Casimir inequalities for a spin-(1, ½, ½, ½) Heisenberg strip with four sites, one triangle and one square per cell

Each cell n ∈ ℤ has spins aₙ, bₙ, cₙ and dₙ of lengths 1, ½, ½ and ½ (ħ = 1), and

H = Σₙ [aₙ·bₙ − aₙ·cₙ + aₙ·aₙ₊₁ + bₙ·cₙ − cₙ·dₙ + dₙ·aₙ₊₁].

Bound the ground-state energy per cell, e, in exact rationals by adding angular momenta.

Bounds and percentage ranges are rounded outwards (lower ends down, upper ends up). The gap and percentages come from the printed bounds.

Averaged over n, let x = ⟨aₙ·bₙ⟩, y = ⟨aₙ·cₙ⟩, z = ⟨aₙ·aₙ₊₁⟩, u = ⟨bₙ·cₙ⟩, v = ⟨cₙ·dₙ⟩ and w = ⟨dₙ·aₙ₊₁⟩, so that e = x − y + z + u − v + w. A block here is two groups of spins, with one coupling inside each and one between them. The pairs in a group of total length A add up to [A(A + 1) − Σs(s + 1)]/2, and groups of lengths A ≥ B have a scalar product in [−B(A + 1), AB]. A block's lowest level is a linear inequality on the means, and a linear program combines these.

Single bonds give x ≥ −1, y ≤ 1/2, z ≥ −2, u ≥ −3/4, v ≤ 1/4 and w ≥ −1, so e ≥ −1 − 1/2 − 2 − 3/4 − 1/4 − 1 = −11/2 = −5.5.

Blocks of three spins:
- b₁·(a₁ + c₁) ≥ −½×(3/2 + 1), so x + u ≥ −5/4 (the last optimum had −7/4).
- a₂·(a₁ + a₃) ≥ −1×(2 + 1), so z ≥ −3/2 (was −2).
Then e = (x + u) − y + z − v + w ≥ −5/4 − 1/2 − 3/2 − 1/4 − 1 = −9/2 = −4.5. An optimal point is x = −1, y = 1/2, z = −3/2, u = −1/4, v = 1/4, w = −1.

Blocks of four spins:
- a₂·(a₁ + d₁ + a₃) ≥ −1×(5/2 + 1), so 2z + w ≥ −7/2 (was −4).
Then e = (x + u) − y + (1/2)(2z + w) − v + (1/2)w ≥ −5/4 − 1/2 − 7/4 − 1/4 − 1/2 = −17/4 = −4.25. An optimal point is x = −3/4, y = 1/2, z = −5/4, u = −1/2, v = 1/4, w = −1. Such blocks of five or six gain nothing in x, y, z, u, v and w alone.

All two-group blocks of up to six among nine consecutive spins (ordered a₁, b₁, c₁, d₁, a₂, …), with 32 unknowns, stay at −17/4.

From above, take products of blocks in which two groups at full length are coupled to their least total spin. The projection theorem gives the moments, and a bond between blocks has their product. Periods of 1 and 2 cells were searched.
- Single spins, repeated every two cells: point a₁, c₁, d₁, b₂ up and b₁, a₂, c₂, d₂ down. Then x = −1/2, y = 1/2, z = −1, u = −1/4, v = 1/4 and w = −1/2, so e ≤ −3.
- Pairs: nothing lower was found.
- Up to five spins, repeated every two cells: couple a₁ + c₁ + d₁ (spin 2) with b₁ to total spin 3/2, pointing up, so that, for example, ⟨a₁·b₁⟩ = −3/4, ⟨b₁·c₁⟩ = −3/8, ⟨aᶻ₁⟩ = 9/10, ⟨cᶻ₁⟩ = 9/20 and ⟨bᶻ₁⟩ = −3/10; likewise a₂ + c₂ + d₂ with b₂, pointing down. Then x = −3/4, y = 1/2, z = −81/100, u = −3/8, v = 1/4 and w = −81/200, so e ≤ −309/100 = −3.09.

Numerically, locally translation-invariant density matrices on 9 spins certify e ≥ −3.824 (0.8 s for the best cluster tried), and a matrix-product state of bond dimension 32 certifies e ≤ −3.681 (1 s). The gap between the rational bounds −17/4 and −309/100 is 1.16, about 32% of |e| ≈ 3.681. By the numerical bounds, the rational lower bound's own error is 36 to 50% of that gap.

The matrix-product state has x = −0.664, y = 0.472, z = −1.101, u = −0.485, v = 0.214 and w = −0.744 (uncertified). Its excess over −17/4, which includes its own error, is the sum of each inequality's slack times its multiplier:

inequality | slack | multiplier | product
x + u ≥ −5/4 | 0.101 | 1 | 0.101
y ≤ 1/2 | 0.028 | 1 | 0.028
2z + w ≥ −7/2 | 0.554 | 1/2 | 0.277
v ≤ 1/4 | 0.036 | 1 | 0.036
w ≥ −1 | 0.256 | 1/2 | 0.128

These products, from the rounded means, add up to 0.570.